Order of two Bloch levels at Γ in a hexagonal lattice with space group P3̄m1

A particle in the infinite continuum has H = −∇² + V, with

V = 0.5 C₁ − 0.5 C₂
C₁ = cos x + cos y + cos(x − y)
C₂ = cos(x + z) + cos(y − z) + cos(x − y − z)

The coordinates are the phases bᵢ·r of the cell's reciprocal basis, so ∇² = ∂x² + ∂x∂y + ∂y² + 1.5∂z², with energies in units of ħ²b₁²/2m. Reciprocal vectors G = (h, j, l) have integer entries, and |G|² = h² + hj + j² + 1.5l².

At Bloch vector k = (0, 0, 0), sector A is even under (x, y, z) → (−x, −x + y, −z), and odd under (x, x − y, z). Sector B is even under (−x + y, y, z), and odd under (−x, −x + y, −z). Bound their lowest levels, E_A and E_B, and Δ = E_B − E_A.

Bounds are rounded outwards (lower ones down, upper ones up), and each term in a sum's upper bound is rounded up. Percentages, and bounds on Δ for this V, come from the printed numbers.

Term by term V ≥ −(0.5×3 + 0.5×3) = −3, and subdividing the cell proves V ≥ v = −2.26.

Sector A has symmetrized waves of kinetic energy 1, 2.5, 2.5, …, of which eight are needed.

function | kinetic energy t | mean square
f₁ = sin y − sin(x − y) | 1 | 1
f₂ = sin(y + z) − sin(x − y + z) | 2.5 | 1
f₃ = sin(2x − y) − sin(x + y) | 3 | 1
f₄ = sin(x − 2y) | 3 | 1/2
f₅ = sin 2y − sin(2x − 2y) | 4 | 1
f₆ = sin(2x − y + z) − sin(x + y + z) | 4.5 | 1
f₇ = sin(x − 2y) cos z | 4.5 | 1/4
f₈ = sin(2y − z) − sin(2x − 2y − z) | 5.5 | 1

C₁f₁ = (1/2) f₁ − (1/2) f₃ − f₄ + (1/2) f₅
C₂f₁ = (1/2) f₂ − (1/2) f₆ − f₇ + (1/2) f₈
Vf₁ = 0.25 f₁ − 0.25 f₂ − 0.25 f₃ − 0.5 f₄ + 0.25 f₅ + 0.25 f₆ + 0.5 f₇ − 0.25 f₈

So f₁ has energy θ = 1 + 0.25 = 1.25, and squared couplings (after normalization) w₂ = 0.25² = 0.0625, w₃ = 0.25² = 0.0625, w₄ = 0.5²/2 = 0.125, w₅ = 0.25² = 0.0625, w₆ = 0.25² = 0.0625, w₇ = 0.5²/4 = 0.0625 and w₈ = 0.25² = 0.0625. Orthogonal to f₁, H ≥ t + v ≥ 2.5 − 2.26 = 0.24. By the Schur complement, any E below 0.24 with Σ w/(t + v − E) ≤ θ − E is a lower bound. At E = 0.14 the sum is 0.0625/0.1 + 0.1875/0.6 + 0.0625/1.6 + 0.125/2.1 + 0.0625/3.1 ≤ 0.625 + 0.313 + 0.040 + 0.060 + 0.021 = 1.059, and θ − E = 1.11, so E_A ≥ 0.14. Temple's inequality gives nothing from f₁, since 0.24, the bound on the sector's second level, doesn't exceed θ. V averages 0 in f₄, so f₁ + u f₄ has energy (1.25 − 0.5 u + 1.5 u²)/(1 + 0.5 u²), and u = 0.27 gives E_A ≤ 1.19.

Sector B starts at t = 1, 1.5, 2.5, …, of which six are needed.

function | t | mean square
g₁ = sin x − sin y − sin(x − y) | 1 | 3/2
g₂ = sin z | 1.5 | 1/2
g₃ = sin(x − z) − sin(y + z) − sin(x − y + z) | 2.5 | 3/2
g₄ = sin 2x − sin 2y − sin(2x − 2y) | 4 | 3/2
g₅ = [cos(2x − y) + cos(x − 2y) + cos(x + y)] sin z | 4.5 | 3/4
g₆ = sin(2x + z) − sin(2y − z) − sin(2x − 2y − z) | 5.5 | 3/2

C₁g₁ = −g₁ + (1/2) g₄
C₂g₁ = −(3/2) g₂ − g₃ − g₅ + (1/2) g₆
Vg₁ = −0.5 g₁ + 0.75 g₂ + 0.5 g₃ + 0.25 g₄ + 0.5 g₅ − 0.25 g₆

Here θ = 1 − 0.5 = 0.5, and w₂ = 0.75²/3 = 0.1875, w₃ = 0.5² = 0.25, w₄ = 0.25² = 0.0625, w₅ = 0.5²/2 = 0.125 and w₆ = 0.25² = 0.0625. E must stay below 1.5 − 2.26 = −0.76. At E = −0.93 the sum is 0.1875/0.17 + 0.25/1.17 + 0.0625/2.67 + 0.125/3.17 + 0.0625/4.17 ≤ 1.103 + 0.214 + 0.024 + 0.040 + 0.015 = 1.396, and θ − E = 1.43, so E_B ≥ −0.93. Temple fails, as −0.76 ≤ θ. V averages 0 in g₂, so g₁ + u g₂ has energy (0.5 + 0.5 u + 0.5 u²)/(1 + (1/3) u²), and u = −0.65 gives E_B ≤ 0.34.

So far −2.12 ≤ Δ ≤ 0.2, which leaves the order open. Now let P project on a sector's n functions of least kinetic energy, listed above or not. Ritz's upper bound ignores the rest. Schur's lower bound keeps the couplings to them, but lowers V to −2.26 among them. Aronszajn's lowers W = V + 2.26 ≥ 0 to WP(PWP)⁻¹PW, and also bounds the second level, which Temple's inequality needs.

sector | n | Ritz (upper) | Schur | Aronszajn | Temple | (upper − best lower)/splitting | time
A | 1 | 1.25 | 0.14 | 0.19 | no bound | 111% | 4 ms
A | 3 | 1.21 | 0.37 | 0.50 | no bound | 74% | 4 ms
A | 9 | 1.064 | 1.014 | 1.018 | 0.938 | 4.8% | 4 ms
A | 22 | 1.0383 | 1.0367 | 1.0367 | 1.0285 | 0.17% | 5 ms
A | 52 | 1.037131 | 1.037104 | 1.037104 | 1.036818 | 0.0028% | 9 ms
A | 119 | 1.03710796 | 1.03710794 | 1.03710794 | 1.03710773 | 2.1×10⁻⁶% | 31 ms
B | 1 | 0.50 | −0.93 | −0.81 | no bound | 137% | 4 ms
B | 4 | 0.18 | 0.01 | 0.03 | −0.12 | 16% | 5 ms
B | 9 | 0.091 | 0.077 | 0.078 | 0.041 | 1.4% | 5 ms
B | 20 | 0.08111 | 0.08093 | 0.08094 | 0.07973 | 0.018% | 5 ms
B | 45 | 0.08096065 | 0.08096050 | 0.08096050 | 0.08095835 | 1.6×10⁻⁵% | 9 ms

Hence −0.95614746 ≤ Δ ≤ −0.95614729, and B is lower. Among all the levels at this k (uncertified), E_A is shared by bands 5 and 6 and E_B is band 2.

First-order perturbation theory gives Δ = −0.75. Second order gives 1.25 − 0.0625/1.5 − 0.1875/2 − 0.0625/3 − 0.125/3.5 − 0.0625/4.5 ≈ 1.04415 for A, which is provably too high, by about 0.74% of |Δ|. For B it gives 0.5 − 0.1875/0.5 − 0.25/1.5 − 0.0625/3 − 0.125/3.5 − 0.0625/4.5 ≈ −0.11210, which is provably too low, by about 20% of |Δ|.

By Hellmann–Feynman, ⟨C⟩ is a level's slope in that term's amplitude. The means in the converged states are uncertified, and the last column is proved.

term | mean in f₁ | in state A | in g₁ | in state B | Δ without the term
C₁ | 1/2 | −0.01 | −1 | −1.07 | [−0.312, −0.311]
C₂ | 0 | 0.41 | 0 | 1.29 | [−0.658, −0.657]